Error bounds on the valence population of Cl in MgCl⁻

MgCl⁻ has a bond of 2.42 Å, with z pointing from Mg to Cl. Ĥ is the Coulomb Hamiltonian of 10 electrons (20 more are frozen) in 8 orbitals: 7σ² 8σ² 3π⁴ 9σ² of Hartree–Fock (RHF) in aug-cc-pVDZ, and the 3 virtual combinations closest to the ANO-RCC-MB space. Its rounded integrals define a finite-basis problem, not the continuum one. Energies are in mEh, with totals counted from E(RHF) = −659.212 Eh. The Fock levels are 7σ −843 (92% on Cl), 8σ −286 (91% on Cl), 3π −250 (97% on Cl), 9σ −52 (96% on Mg), 4π 243 (97% on Mg) and 10σ 350 (87% on Mg). Percentages are uncertified weights of orbitals on atoms and, below, of vectors in excitations i → a of the RHF determinant (only the largest are listed).

ψ is the lowest of 328 ¹A₁ states (in C₂v), and A is the valence population of Cl, the number of electrons in its atomic orbitals. Operators are projected on these states. Atomic orbitals are the valence ANO-RCC-MB functions, projected on the active orbitals and Löwdin-orthogonalized. Enclose ⟨A⟩ in ψ from the means E, a and standard deviations σ, Δ of Ĥ, A in trial states φ: configuration interaction truncated by excitation rank. A sharp floor under the second level may be used. Bounds are rounded outwards. Widths are taken from the printed bounds; other table entries, intermediate steps and diagnostics use unrounded values.

As an exception, ratios quoted in the text come from the printed numbers. Bounds on sin θ are rounded up, and the worst-case cos θ down.

The one-electron matrix of A has the rounded eigenvalues 0 (×4), 1 (×4). Filling the unrounded ones from either end with 5 pairs gives A₋ = 2 ≤ A ≤ A₊ = 8. Shell by shell, RHF gives 2×0.9189 (7σ) + 2×0.9086 (8σ) + 4×0.9742 (3π) + 2×0.0422 (9σ) ≈ 7.636. The determinant's Δ² = 2×0.259² (7σ → 10σ) + 4×0.159² (3π → 4π) + 2×0.207² (8σ → 10σ) + 2×0.0608² (9σ → 10σ) ≈ 0.57², and its σ² = 104² is 42% 9σ² → 4π², 10% 9σ² → 10σ² and 8.6% 8σ 3π → 4π 10σ. The second ¹A₁ level (82% 9σ → 10σ), rounded down, is β = 226. A verified Cholesky factorization of Ĥ − β plus a rank-one term proves that only ψ lies below it (this step needs the whole matrix, and is not timed below).

Write ψ = φ cos θ + χ sin θ, with χ ⊥ φ. Any admixture of levels above β adds to the spread of φ's energy, so (Temple, Eckart) tan θ ≤ σ/(β − E), which for CISD is 24.85/(226 + 22.4): at worst, sin θ = 0.0996 and cos θ = 0.9950. If B ⪰ 0 has mean b in φ, Cauchy–Schwarz gives ⟨B⟩ ≥ ⟨ψ|B|φ⟩²/b ≥ (b cos θ − Δ sin θ)²/b for a positive bracket (Weinhold). Here a = 7.618 and Δ = 0.5566. For B = A − 2 the bracket is 5.618×0.9950 − 0.5566×0.0996 = 5.534, so ⟨A⟩ ≥ 2 + 5.534²/5.618 ≈ 7.45. For B = 8 − A the bracket is 0.382×0.9950 − 0.5566×0.0996 = 0.325, so ⟨A⟩ ≤ 8 − 0.325²/0.382 ≈ 7.73.

The same steps for each trial state, with the milliseconds taken to find it, give:
φ | dimension | ms | E | σ | a | Δ | sin θ ≤ | lower | upper
RHF | 1 | <0.1 | 0.0 | 104 | 7.636 | 0.572 | 0.419 | 6.22 | 7.98
CISD | 44 | 0.5 | −22.4 | 24.9 | 7.618 | 0.557 | 0.0996 | 7.45 | 7.73
CISDT | 127 | 1 | −22.6 | 17.3 | 7.616 | 0.555 | 0.0695 | 7.51 | 7.70
CISDTQ | 251 | 4 | −22.8 | 2.54 | 7.614 | 0.554 | 0.0102 | 7.602 | 7.626
CISDTQ5 | 309 | 6 | −22.8 | 0.186 | 7.6144 | 0.554 | 0.000750 | 7.6135 | 7.6153

The RHF value, 7.63628, is first excluded by CISDTQ, and CISDTQ5 proves that correlation in this space lowers ⟨A⟩ by 0.0209 to 0.0228. The net charge on Cl, 7 − ⟨A⟩, lies in [−0.6153, −0.6135]. The width at CISDTQ5 is 8.2% of 0.0219, the distance from RHF's 7.6363 to the uncertified true 7.6144.

Diagonalization (uncertified) gives E₀ = −22.82 and ⟨A⟩ = 7.61439, and locates the slack. For some of the trial states, the table compares the bound on sin θ that an exact E₀ would allow with the true value, and then shows what the error χ is made of and how much it changes ⟨A⟩:
φ | E − E₀ | Eckart's √((E − E₀)/(β − E₀)) | true sin θ | χ | unsigned cosine of χ and (A − a)φ | linear term, sin 2θ ⟨χ, Aφ⟩ | ⟨A⟩ − a
CISD | 0.46 | 0.044 | 0.021 | 57% triples | 0.13 | −0.0031 | −0.0036
CISDT | 0.21 | 0.030 | 0.013 | 93% quadruples | 0.064 | −0.00094 | −0.0012
CISDTQ | 0.0030 | 0.0035 | 0.0012 | 95% 5-fold excitations | 0.017 | 2.3×10⁻⁵ | 1.9×10⁻⁵

At CISDT, the bound on sin θ is 5.3 times the truth: it allows for an error only 249 above E₀, while the root-mean-square excitation is 1310. For CISDT, (A − a)φ is 92% singles and χ mainly quadruples, and taking the two as parallel overstates the linear term 16-fold.

With CISDTQ5's sin θ ≤ 0.000750, other observables are bounded too:
observable | range | RHF | a | Δ | lower | upper
quadrupole moment Θ_zz, ½Σq(3z² − r²) over all charges q, about the centre of nuclear charge (in ea₀²) | [−48.5, 22.8] | −17.528 | −15.322 | 16.7 | −15.348 | −15.297
kinetic energy, ½Σp² over the 10 active electrons (in Eh) | [7.9, 21.4] | 18.9612 | 18.9329 | 1.89 | 18.9300 | 18.9358

Varying Mg–Cl, with new orbitals, CISDTQ5 gives:
Mg–Cl | β − E | σ | sin θ ≤ | range | a | Δ | lower | upper
2.10 Å | 261 | 0.362 | 0.00139 | [2, 8] | 7.5278 | 0.610 | 7.5260 | 7.5295
2.42 Å | 249 | 0.186 | 0.000750 | [2, 8] | 7.6144 | 0.554 | 7.6135 | 7.6153
2.80 Å | 232 | 0.0592 | 0.000256 | [2, 8] | 7.71802 | 0.482 | 7.71777 | 7.71827
3.30 Å | 218 | 0.0558 | 0.000257 | [2, 8] | 7.83765 | 0.379 | 7.83745 | 7.83785
3.90 Å | 210 | 0.0177 | 8.39×10⁻⁵ | [2, 8] | 7.929195 | 0.259 | 7.929151 | 7.929239

So ⟨A⟩ rises at each step from 2.10 Å to 3.90 Å.